Quenched free energy of dimers bound cooperatively to a disordered chain

Dimers cover pairs of neighbouring sites of an infinite chain without overlapping. A step adds a site, with weight v if it is empty or u if a dimer starts there, times x if that dimer touches the one before. Steps are independently of type A with v = 1 or B with v = 3, equally likely, and x = 3 and u = 1 throughout. Bound γ = lim ⟨ln Z⟩/N = −βf per step.

Bounds are rounded outwards (lower ones down, upper ones up), and the gaps between them come from the printed numbers.

The state is the last site: empty, a dimer's start or its end. From the old state (row) to the new (column), the transfer matrices are A = [1 1 0; 0 0 1; 1 3 0] and B = [3 1 0; 0 0 1; 3 3 0].

By Jensen, averaging Z itself bounds γ from above: (1/2)A + (1/2)B = [2 1 0; 0 0 1; 2 3 0] has the characteristic polynomial λ³ − 2λ² − 3λ + 4 and top eigenvalue (1 + √17)/2 ≈ 2.5616, so γ ≤ 0.9407. Multiplying each type's matrix by some c > 0 only adds ⟨ln c⟩ to γ, but can improve this annealed bound (Morita). Annealing shifts the types' frequencies to 0.362 and 0.638, and c = (5, 3) counters that. It gives [7 4 0; 0 0 4; 7 12 0], with eigenvalue 9.5699, and subtracting (1/2) ln 5 + (1/2) ln 3 leaves γ ≤ 0.9046. Such weights on runs of 2, 3 and 4 steps give 0.903980, 0.903950 and 0.903931. From below, ln Z is convex in the entries' logarithms, so each entry may be replaced by its geometric mean: [1.732 1 0; 0 0 1; 1.732 3 0] has eigenvalue 2.3810, and γ ≥ 0.8675.

End the product of matrices with the column e = (1, 1, 2), which doesn't change γ. A step M after the k steps W multiplies Z by a weighted mean of the ratios of WMe's components to We's, whatever came earlier. So the mean logarithms of the least and greatest ratio bound γ.
k = 0: Ae = (2, 2, 4): 2; Be = (4, 2, 6): 2 to 4. So ln 2 ≤ γ ≤ (1/2) ln 2 + (1/2) ln 4, or 0.693 ≤ γ ≤ 1.040.
k = 1: AAe = (4, 4, 8): 2; ABe = (6, 6, 10): 5/2 to 3; BAe = (8, 4, 12): 2; BBe = (14, 6, 18): 3 to 7/2. So (1/2) ln 2 + (1/4) ln(5/2) + (1/4) ln 3 ≤ γ ≤ (1/2) ln 2 + (1/4) ln 3 + (1/4) ln(7/2), or 0.850 ≤ γ ≤ 0.935.
k = 2: AAAe = (8, 8, 16): 2; AABe = (12, 10, 24): 5/2 to 3; ABAe = (12, 12, 20): 2; ABBe = (20, 18, 32): 3 to 10/3; BAAe = (16, 8, 24): 2; BABe = (24, 10, 36): 5/2 to 3; BBAe = (28, 12, 36): 2; BBBe = (48, 18, 60): 3 to 24/7. So 0.850 ≤ γ ≤ 0.926.
k = 3: AAAAe = (16, 16, 32): 2; AAABe = (22, 24, 42): 21/8 to 3; AABAe = (24, 20, 48): 2; AABBe = (38, 32, 74): 37/12 to 16/5; ABAAe = (24, 24, 40): 2; ABABe = (34, 36, 54): 27/10 to 3; ABBAe = (40, 36, 64): 2; ABBBe = (66, 60, 102): 51/16 to 10/3; BAAAe = (32, 16, 48): 2; BAABe = (46, 24, 66): 11/4 to 3; BABAe = (48, 20, 72): 2; BABBe = (78, 32, 114): 19/6 to 13/4; BBAAe = (56, 24, 72): 2; BBABe = (82, 36, 102): 17/6 to 3; BBBAe = (96, 36, 120): 2; BBBBe = (162, 60, 198): 33/10 to 27/8. So 0.886 ≤ γ ≤ 0.919.

Gaps are relative to the plain annealed bound's excess over the last row's midpoint, 0.0368.
k | sequences | γ ≥ | γ ≤ | gap | time
3 | 16 | 0.886 | 0.919 | 90% | <0.01 s
4 | 32 | 0.886 | 0.913 | 73% | <0.01 s
5 | 64 | 0.897 | 0.913 | 43% | <0.01 s
6 | 128 | 0.897 | 0.908 | 30% | <0.01 s
7 | 256 | 0.9011 | 0.9079 | 18% | <0.01 s
8 | 512 | 0.9011 | 0.9057 | 13% | <0.01 s
10 | 2,048 | 0.9027 | 0.9047 | 5.4% | 0.01 s
12 | 8,192 | 0.90341 | 0.90427 | 2.3% | 0.04 s
14 | 32,768 | 0.90370 | 0.90408 | 1.0% | 0.2 s
16 | 131,072 | 0.90383 | 0.90400 | 0.46% | 0.7 s
18 | 524,288 | 0.903885 | 0.903957 | 0.20% | 3 s

The periodic chain AB = [3 1 1; 3 3 0; 3 1 3] grows at 0.8675 per step, below γ. Long pure stretches, with eigenvalues 2 and 3.3615, give 0.9528, above γ.